8 bosons with linear and harmonic forces in 2D

In the 2D continuum (ħ = 1), 8 bosons have H = Σ pᵢ²/2 + Σ (rᵢⱼ + rᵢⱼ²/10), with 28 pairs. Bound the lowest energy E at zero total momentum.

Final and intermediate bounds are rounded outwards (lower ones down, upper ones up), with their coefficients rounded in the safe direction. Gaps come from the printed numbers.

1. Hall and Post's identity. At zero total momentum Σ pᵢ² = Σ (pᵢ − pⱼ)²/8, so H is 1/4 of a sum over pairs of h = −∇² + 4r + 0.4r².

2. A Coulomb envelope. Positive powers of r are convex in 1/r, so they lie above their tangents, and −∇² − g/r ≥ −g²/(2ℓ + 1)² at angular momentum ℓ.
Touching at r = 0.5, h ≥ −∇² + 4.3 − 1.1/r ≥ 4.3 − 1.1²/1 = 3.09.
So E ≥ 7·3.09 = 21.63.

3. Local energies. If φu > 0 and Q = r(h − ε)(φu)/φ ≥ 0, then h ≥ ε at that angular momentum, by Barta's inequality. The polynomial u is the series solution of Q = 0, cut off and rounded down.
ε = 4.2, φ = exp(−1.4r − 0.25r²): Q = −ru″ − (1 − 2.8r − r²)u′ + (1.4 − 5.16r + 2.6r² + 0.15r³)u.
Then u = 1 + 1.4r gives Q ≥ 0.72r − 3.23r² + 3.79r³ + 0.21r⁴ ≥ 0, as 3.23² ≤ 4·0.72·3.79.
ε = 4.52, φ = exp(−2.2r − 0.25r²): Q = −ru″ − (1 − 4.4r − r²)u′ + (2.2 − 8.36r + 1.8r² + 0.15r³)u.
Then u = 1 + 2.2r + 1.54r² gives Q ≥ 2.548r² − 5.685r³ + 3.102r⁴ + 0.231r⁵ ≥ r²(r − 0.84)²(3.49 + 0.231r), term by term.
ε = 4.60, φ = exp(−2.6r − 0.25r²): Q = −ru″ − (1 − 5.2r − r²)u′ + (2.6 − 10.36r + 1.4r² + 0.15r³)u.
Then u = 1 + 2.6r + 2.48r² + 1.03r³ gives Q ≥ 0.034r² + 1.803r³ − 3.719r⁴ + 1.814r⁵ + 0.1545r⁶ ≥ r³(r − 0.918)²(2.097 + 0.1545r), term by term.
ε = 4.627, φ = exp(−2.9r − 0.25r²): Q = −ru″ − (1 − 5.8r − r²)u′ + (2.9 − 12.037r + 1.1r² + 0.15r³)u.
Then u = 1 + 2.9r + 3.298r² + 1.879r³ + 0.5238r⁴ gives Q ≥ 0.001r + 0.0027r² + 0.000874r³ + 0.75345r⁴ − 1.6482r⁵ + 0.85803r⁶ + 0.07857r⁷ ≥ r⁴(r − 0.86)²(0.993 + 0.07857r), term by term.
The first polynomial gives E ≥ 7·4.2 = 29.4, and the last E ≥ 7·4.627 ≥ 32.38.

4. A trial state. With all 8 in exp(−r²/2), the relative motion has the oscillator energy 7, half of it kinetic, and Σ⟨rᵢⱼ⟩ = 28·√(π/2) ≤ 35.093 and Σ⟨rᵢⱼ²⟩ = 28·2 = 56.

5. The upper bound. Stretching that state by t gives ⟨H⟩ ≤ 7/(2t²) + 35.093t + 5.6t². At t = 0.55, E ≤ 32.57.

Result: 32.38 ≤ E ≤ 32.57. Relative to the trial state's kinetic energy, (7/2)/0.55² ≈ 11.6, the gaps are 94.3% (Coulomb envelope), 27.3% (first polynomial) and 1.6% (last polynomial). The pair's numerical solution, which guided each ε, would give 32.47 (uncertified).

Second case. 8 bosons have H = Σ pᵢ²/2 + Σ (rᵢⱼ + rᵢⱼ²), with 28 pairs.

1. Hall and Post's identity. At zero total momentum Σ pᵢ² = Σ (pᵢ − pⱼ)²/8, so H is 1/4 of a sum over pairs of h = −∇² + 4r + 4r².

2. A Coulomb envelope.
Touching at r = 0.4, h ≥ −∇² + 5.12 − 1.152/r ≥ 5.12 − 1.152²/1 ≥ 3.792.
So E ≥ 7·3.792 ≥ 26.54.

3. Local energies.
ε = 6.08, φ = exp(−1.3r − 0.8r²): Q = −ru″ − (1 − 2.6r − 3.2r²)u′ + (1.3 − 4.57r − 0.16r² + 1.44r³)u.
Then u = 1 + 1.3r gives Q ≥ 0.5r − 1.95r² + 1.23r³ + 1.87r⁴ ≥ r(r − 0.410)²(2.763 + 1.87r), term by term.
ε = 6.25, φ = exp(−1.9r − 0.8r²): Q = −ru″ − (1 − 3.8r − 3.2r²)u′ + (1.9 − 6.66r − 2.08r² + 1.44r³)u.
Then u = 1 + 1.9r + 1.04r² gives Q ≥ 0.01r + 1.226r² − 2.783r³ + 0.5728r⁴ + 1.497r⁵ ≥ r²(r − 0.6700)²(2.5787 + 1.497r), term by term.
ε = 6.307, φ = exp(−2.3r − 0.8r²): Q = −ru″ − (1 − 4.6r − 3.2r²)u′ + (2.3 − 8.397r − 3.36r² + 1.44r³)u.
Then u = 1 + 2.3r + 1.868r² + 0.6854r³ gives Q ≥ 0.001r + 0.0003r² + 1.0165r³ − 2.1400r⁴ + 0.38697r⁵ + 0.98697r⁶ ≥ r³(r − 0.730)²(1.827 + 0.98697r), term by term.
The first polynomial gives E ≥ 7·6.08 = 42.56, and the last E ≥ 7·6.307 ≥ 44.14.

4. A trial state. As in the last case.

5. The upper bound. Stretching that state by t gives ⟨H⟩ ≤ 7/(2t²) + 35.093t + 56t². At t = 0.44, E ≤ 44.37.

Result: 44.14 ≤ E ≤ 44.37. Relative to the trial state's kinetic energy, (7/2)/0.44² ≈ 18.1, the gaps are 98.5% (Coulomb envelope), 10.0% (first polynomial) and 1.3% (last polynomial). The pair's numerical solution would give 44.32 (uncertified).